Landau levels with both Rashba and Dresselhaus coupling

An electron in the continuum plane has H = ½π² + 0.6(σ_xπ_y − σ_yπ_x) + 0.3(σ_xπ_x − σ_yπ_y) + ½σ_z, with π = p + ½(−y, x) for a field B = 1, Pauli matrices σ and ħ = m = e = 1. With n the Landau index, the parity (−1)ⁿσ_z is conserved. Enclose E, the second Landau level of parity +1.

Bounds, including intermediate ones, are rounded outwards (lower ones down, upper ones up). Relative gaps come from the printed numbers.

The state (n, σ_z) has energy (n + ½) + ½σ_z. The Rashba term joins (n, ↑) to (n + 1, ↓), with the squared element 2·1·0.6²(n + 1) = 0.72(n + 1). The Dresselhaus term joins (n, ↓) to (n + 1, ↑), with 0.18(n + 1). The sector is a chain with energies aᵢ and bonds bᵢ from i to i + 1:
i | n, spin | aᵢ | bᵢ²
0 | 0, ↑ | 1 | 0.72
1 | 1, ↓ | 1 | 0.36
2 | 2, ↑ | 3 | 2.16
3 | 3, ↓ | 3 | 0.72
4 | 4, ↑ | 5 | 3.6
5 | 5, ↓ | 5 | 1.08
6 | 6, ↑ | 7 | 5.04
7 | 7, ↓ | 7 | 1.44
8 | 8, ↑ | 9 | 6.48
9 | 9, ↓ | 9 | 1.8

Cutting the chain gives upper bounds. For lower bounds, Cauchy–Schwarz trades each bond b of the tail for shifts −w and −b²/w of its two sites. If the tail then stays above ε, there are at most as many levels below ε as negative pivots dᵢ = aᵢ − ε − bᵢ²/dᵢ₊₁.

Keep 4 sites, with w alternating between 0.28 and 1.1 from b₃ on. Site 4 becomes 5 − 1.1 − 0.72/0.28 ≥ 1.328, and site 5 becomes 5 − 0.28 − 3.6/1.1 ≥ 1.447. Every two sites these rise by 0.71 and 0.69. At ε = 1.302:
  d₃ = 1.698 − 0.28 ≈ 1.418
  d₂ = 1.698 − 2.16/1.418 ≈ 0.17473
  d₁ = −0.302 − 0.36/0.17473 ≈ −2.3623
  d₀ = −0.302 + 0.72/2.3623 ≈ 0.0028
With one negative pivot, E ≥ 1.302. The plain cut at ε = 1.398 has
  d₃ = 1.602
  d₂ = 1.602 − 2.16/1.602 ≈ 0.25369
  d₁ = −0.398 − 0.36/0.25369 ≈ −1.8171
  d₀ = −0.398 + 0.72/1.8171 ≈ −0.0018
With two negative pivots, E ≤ 1.398.

Keep 8 sites, with w alternating between 0.22 and 0.87 from b₇ on. Site 8 becomes 9 − 0.87 − 1.44/0.22 ≥ 1.584545, and site 9 becomes 9 − 0.22 − 6.48/0.87 ≥ 1.331724. Every two sites these rise by 0.36 and 0.34. At ε = 1.306034:
  d₇ = 5.693966 − 0.22 ≈ 5.473966
  d₆ = 5.693966 − 5.04/5.473966 ≈ 4.7732442
  d₅ = 3.693966 − 1.08/4.7732442 ≈ 3.46770479
  d₄ = 3.693966 − 3.6/3.46770479 ≈ 2.655815345
  d₃ = 1.693966 − 0.72/2.655815345 ≈ 1.422862815
  d₂ = 1.693966 − 2.16/1.422862815 ≈ 0.17589976
  d₁ = −0.306034 − 0.36/0.17589976 ≈ −2.3526542
  d₀ = −0.306034 + 0.72/2.3526542 ≈ 0.0000033
With one negative pivot, E ≥ 1.306034. The plain cut at ε = 1.306054 has
  d₇ = 5.693946
  d₆ = 5.693946 − 5.04/5.693946 ≈ 4.808795
  d₅ = 3.693946 − 1.08/4.808795 ≈ 3.4693575
  d₄ = 3.693946 − 3.6/3.4693575 ≈ 2.6562899
  d₃ = 1.693946 − 0.72/2.6562899 ≈ 1.42289125
  d₂ = 1.693946 − 2.16/1.42289125 ≈ 0.1759101
  d₁ = −0.306054 − 0.36/0.1759101 ≈ −2.352554
  d₀ = −0.306054 + 0.72/2.352554 ≈ −0.0000036
With two negative pivots, E ≤ 1.306054.

In exact arithmetic, with gaps relative to the cyclotron energy 1:
sites | first w | lower | upper | relative gap | seconds
2 | 0.62 | 0.91 | 1.85 | 0.94 | 0.03
3 | 1.6 | 1.25 | 1.72 | 0.47 | 0.03
4 | 0.28 | 1.302 | 1.398 | 0.096 | 0.03
5 | 1.1 | 1.303 | 1.334 | 0.031 | 0.03
6 | 0.23 | 1.3059 | 1.3084 | 0.0025 | 0.03
8 | 0.22 | 1.306034 | 1.306054 | 2.0e-5 | 0.03
10 | 0.21 | 1.306035543 | 1.306035607 | 6.4e-8 | 0.03

The eigenstate's weights on sites 0 to 7 are about 0.22345, 0.02907, 0.33819, 0.36082, 0.03683, 0.01103, 5.2e-4 and 8.8e-5 (uncertified). They give ⟨σ_z⟩ ≈ 0.198.

The first three levels of each parity:
parity | level | lower | upper
+1 | 1 | 0.06383 | 0.06384
+1 | 2 | 1.30603 | 1.30604
+1 | 3 | 1.93420 | 1.93421
−1 | 1 | −0.12878 | −0.12877
−1 | 2 | 0.77453 | 0.77454
−1 | 3 | 2.12098 | 2.12099
The ground level has parity −1, and the first gap lies between 0.19260 and 0.19262, against 1 without spin–orbit coupling.